One biased qubit and two modes with longitudinal and transverse coupling

With Pauli matrices X, Y, Z and untruncated oscillators a and b, in units of a's quantum,
H = 0.1X + 0.5Z + a†a + 2b†b + 0.4Z(a + a†) + X(b + b†).
Bound the ground energy E from below, by sums of squares and by constraints on the ground state's moments.

Bounds are rounded outwards (lower ones down, upper ones up). Gaps and percentages come from the printed numbers, unless stated otherwise.

H is real. A Ritz state with up to 8 quanta gives E ≤ −0.97958979, which is S ≈ 0.470 below the uncoupled level at −0.510. Dropping the squares A†A with A = 0.4Z + a and 2A†A with A = 0.5X + b leaves −0.66 + 0.1X + 0.5Z, so E ≥ −1.1700, a gap of 0.41 S.

Any other squares A†A may be dropped too, if what remains acts on the qubit alone. Letting A combine a, a†, b, b† and qubit operators of the same symmetry gives −1.0434, closing 66% of that gap. Further terms in A, the best pair first, with the runners-up in brackets:
iYa and iYa†: −1.0011, 89% closed (in their place, the pair with iYb would reach about −1.0011 and that with Xa −1.0075).
Zb and Zb†: −0.9836, 98% closed (in their place, the pair with Xa would reach about −0.9989 and that with Xb −0.9994).
Xa and Xa†: −0.9822, 99% closed (in their place, the pair with Xb would reach about −0.9826 and that with iYb −0.9826).
iYb and iYb†: −0.9815, 99% closed (in their place, the pair with Xb would reach about −0.9816 and that with Za −0.9822).

Pruned and rounded, such a certificate is H = R + Σ Qᵢⱼvᵢ†vⱼ, with Q positive semidefinite and given by its lower triangle:
v = (1, X, iY, a, b, b†, iYa, iYa†, Zb, Zb†),
Q = [0.016; 0.05, 0.702; −0.044, −0.273, 0.211; 0, 0, 0, 0.001; −0.015, 0.798, −0.21, 0, 1.686; 0.015, 0.107, −0.047, 0, 0.028, 0.029; −0.005, −0.328, −0.025, 0, −0.008, −0.109, 0.988; −0.005, −0.072, 0.025, 0, −0.109, −0.008, 0, 0.011; 0.019, 0.071, 0.034, 0, 0.023, 0.024, −0.009, −0.024, 0.258; −0.019, −0.092, 0.061, 0, −0.024, −0.023, 0.024, 0.009, −0.028, 0.027].
Expanding reproduces H's terms with oscillators, for example:
Za: 0.328 + 0.072 = 0.4
Xb: 0.798 + 0.107 + 0.034 + 0.061 = 1
a†a: 0.001 + 0.988 + 0.011 = 1
b†b: 1.686 + 0.029 + 0.258 + 0.027 = 2
a: −0.025 + 0.025 = 0
b: −0.015 + 0.015 = 0
iYa: −0.005 + 0.005 = 0
iYb: −0.071 − 0.092 + 0.21 − 0.047 = 0
Zb: 0.019 − 0.019 = 0
b²: 0.028 − 0.028 = 0
What remains is R = −0.996, so E ≥ −0.996. This short version closes 91% of the first gap.

Allowing every A that is linear in the oscillators is the same as minimizing ⟨H⟩ over moments of degree 2 with all ⟨A†A⟩ ≥ 0, and gives −0.9815. An eigenstate also has ⟨[H, O]⟩ = 0, which that optimum violates. Of the most violated cases, these four gain most, with shares from unrounded bounds:
[H, Xb] = −1 − 2Xb + iYb + 0.8i(Yab + Ya†b) has the mean 0.012. Imposed alone, it closes 2.5% of what is left.
[H, iYb] = −Z + Xb − 2iYb − 0.2Zb + 0.8(Xab + Xa†b) − 2(Zb² + Zb†b) has the mean 0.0094. Imposed alone, it closes under 1% of what is left.
[H, Za] = −0.4 − 0.2iYa − Za − 2i(Yab + Yb†a) has the mean 0.0043. Imposed alone, it closes under 1% of what is left.
[H, Zb] = −iY − 0.2iYb − 2Zb − 2i(Yb² + Yb†b) has the mean 0.0030. Imposed alone, it closes under 1% of what is left.
A ground state has ⟨O†[H, O]⟩ ≥ 0 as well, since O cannot lower its energy. The cases that limit the fourth moments are
O = a²: ⟨0.8Za†²a + 2a†²a²⟩ ≤ 0.
O = ab: ⟨Xa†b†a + 0.4Za†b†b + 3a†b†ab⟩ ≤ 0.
O = b²: ⟨2Xb†²b + 4b†²b²⟩ ≤ 0.

In the table O runs over the products whose commutator fits the degree, and ⟨Oᵢ†[H, Oⱼ]⟩ is a positive matrix.
constraints | moments | lower bound | gap/S | time
degree 2: squares | 32 | −0.9815 | 0.0041 | 10 ms
and [H, O] | 32 | −0.9811 | 0.0032 | 20 ms
and O†[H, O] | 32 | −0.9811 | 0.0032 | 20 ms
degree 4: squares alone | 145 | −0.9815 | 0.0041 | 70 ms
and O†[H, O] for O = a², ab, b² | 145 | −0.979607 | 3.7e-5 | 60 ms
and [H, O] | 145 | −0.9795990 | 2.0e-5 | 60 ms
and O†[H, O] | 145 | −0.97958981 | 4.3e-8 | 0.1 s
Squares of degree 4 alone gain nothing, as their quartic terms cannot cancel. The solver's residuals are bounded with the ground state's ‖aᵏψ‖ ≤ 0.4ᵏ and ‖bᵏψ‖ ≤ 0.5ᵏ, which follow from taking those powers for O. Maximizing ⟨H⟩ under the last row's constraints gives E ≤ −0.9795896 with no trial state.

With ⟨H⟩ held below the Ritz bound, the sixth row encloses these moments of the equal mixture of ground states:
moment | first row's optimum (uncertified) | proved
⟨X⟩ | −0.234 | [−0.2358, −0.2356]
⟨Z⟩ | −0.795 | [−0.7972, −0.7970]
⟨Za⟩ | −0.292 | [−0.2904, −0.2903]
⟨Xb⟩ | −0.340 | [−0.3359, −0.3357]
⟨a²⟩ | 0.117 | [0.1161, 0.1162]
⟨a†a⟩ | 0.107 | [0.1061, 0.1062]
⟨b†b⟩ | 0.123 | [0.1201, 0.1202]